The saturation field of the Kondo–Hubbard model on the honeycomb lattice

Spin-½ electrons move on an infinite two-dimensional lattice with sites A and B in each cell. Each site i also has a localized spin ½, labelled i′. Each cell's bonds, with the far end's cell offset in brackets, are A–B, B–A(1,0), B–A(0,1). Each site has three bonds.

  H = −Σ_bonds t T_ij + Σ_sites [U d_i + J_K S_i·S_i′],

with T_ij = Σ_σ (c†_iσ c_jσ + h.c.), n_i = n_i↑ + n_i↓, d_i = n_i↑ n_i↓ and S_i the spin at i. Here t = 1, U = 2 and J_K = 3. There is n = 1 electron per site. A field adds −ω times the total Sᶻ. What is the least ω = ω_c at which the state with all spins up is a ground state?

Bounds are rounded outwards (lower ones down, upper ones up), and Lanczos's values of Δ up. Percentages come from the printed bounds.

A lower bound on ω_c. The polarized state cannot hop, and is an eigenstate of H with energy 0.75 per site. If one flipped spin changes H by Δ, a dilute gas of them wins for ω < −Δ. Apply 3 S⁻_A − S⁻_A′ − 3 S⁻_B + S⁻_B′, summed over the cells R with phase exp(ik·R) at k = (0, 0). Lanczos's recursion from this state has the diagonal elements −2.4, 183/170, 500/4777, ≈0.74724, ≈0.44164 and squared couplings 12.24, 4215/578, ≈13.063, ≈5.9343. Numbers marked ≈ are rounded from exact fractions, which the later steps use. Two vectors give Δ = −45/68 − √(349281/115600 + 12.24) ≤ −4.5683, and further ones −5.0194, −5.3272 and −5.4186.
A larger basis has every configuration, up to translation, that H reaches in a few steps from a flip within one site. With 130 of them, the lowest Δ is about −5.525 at k = (0, 0), −5.185 at (0, π/2), −4.515 at (0, π), −5.077 at (π/3, −π/3), −4.150 at (2π/3, −2π/3), −4.943 at (2π/3, 2π/3) and −4.599 at (π, π/2). At k = (0, 0) the proved bounds are:
steps | configurations | ω_c is at least
1 | 10 | 4.5874
2 | 22 | 5.0521
3 | 40 | 5.3273
4 | 64 | 5.4305
6 | 130 | 5.5251
9 | 274 | 5.5648
12 | 472 | 5.5744
The flip can also fall apart. A hole at k = (0, 0) changes H by at most −3.7500, and a distant down electron at k = (0, 0) by at most −1.7500, so ω_c ≥ 5.5, which is no better.

An upper bound. Spread the terms of one cell of H − ωSᶻ − μ Σ n_i over equivalent places in a cluster operator h. The whole is then a positive sum of symmetric copies of h, so if all spins up is lowest in each, it is an exact ground state. The table has the least ω for which this was proved, with each type of term's total shared equally and with the shares optimized. All sites are equivalent. Sites are named by position, so B10 is site B of cell (1,0).
row | sites | bonds | equal weights | optimized | excess over 5.5744 | seconds
(a) | A00 B00 | 1 | 6.832 | 6.832 | 23% | <0.1
(b) | A00 B00 A01 | 2 | 6.926 | 6.478 | 16% | 0.2
(c) | A00 B00 A01 A10 | 3 | 7.369 | 6.283 | 13% | 0.6

Row (a), with sites numbered from 1 as listed, has bonds 12. At ω = 6.84 and μ = 0.361, take
  h = −3 T_12 + 6(S_1·S_1′ + S_2·S_2′)/2 + 4(d_1 + d_2)/2 − 0.722(n_1 + n_2)/2 − 13.68(Sᶻ_1 + Sᶻ_2)/2 − 13.68(Sᶻ_1′ + Sᶻ_2′)/2.
All spins up has −12.902. With Sᶻ lower by ½, 1, 3/2, … the lowest levels exceed that by about 0.03, 0.008, 4.40, 5.84, 11.24, 13.69, 20.55, 27.36. So ω_c ≤ 6.84. The table's 6.832 has a separate certificate, not shown, with less rounded coefficients.

Row (b) has bonds 12 23. At ω = 6.48 and μ = 0.629, take
  h = −3(T_12 + T_23)/2 + 4.102(S_1·S_1′ + S_3·S_3′)/2 + 1.898 S_2·S_2′ + 0.857(d_1 + d_3)/2 + 3.143 d_2 + 0.066(n_1 + n_3)/2 − 1.324 n_2 − 7.198(Sᶻ_1 + Sᶻ_3)/2 − 5.762 Sᶻ_2 − 8.86(Sᶻ_1′ + Sᶻ_3′)/2 − 4.1 Sᶻ_2′.
All spins up has −12.718. The levels exceed that by about 0.04, 0.002, 0.99, 1.89, 4.42, 5.23, 8.73, 10.68, 14.03, 16.53, 21.60, 25.92. So ω_c ≤ 6.48. The table's 6.478 has a separate certificate.

Row (c) has bonds 12 23 24. At ω = 6.29 and μ = 0.723, take
  h = −3(T_12 + T_23 + T_24)/3 + 4.662(S_1·S_1′ + S_3·S_3′ + S_4·S_4′)/3 + 1.338 S_2·S_2′ + 0.957(d_1 + d_3 + d_4)/3 + 3.043 d_2 − 0.063(n_1 + n_3 + n_4)/3 − 1.383 n_2 − 7.385(Sᶻ_1 + Sᶻ_3 + Sᶻ_4)/3 − 5.195 Sᶻ_2 − 9.773(Sᶻ_1′ + Sᶻ_3′ + Sᶻ_4′)/3 − 2.807 Sᶻ_2′.
All spins up has −12.526. The levels exceed that by about 0.03, 0.004, 0.69, 1.17, 1.89, 2.35, 4.16, 4.60, 7.29, 8.78, 11.43, 13.11, 15.83, 17.48, 21.85, 25.16. So ω_c ≤ 6.29. The table's 6.283 has a separate certificate.

Row (c) is best, and equal weights reach only 6.832. Result: 5.5744 ≤ ω_c ≤ 6.283. So no larger complex can lie more than 0.7086 per flip below the best of the trial states. The upper bound comes from the separate certificate for row (c).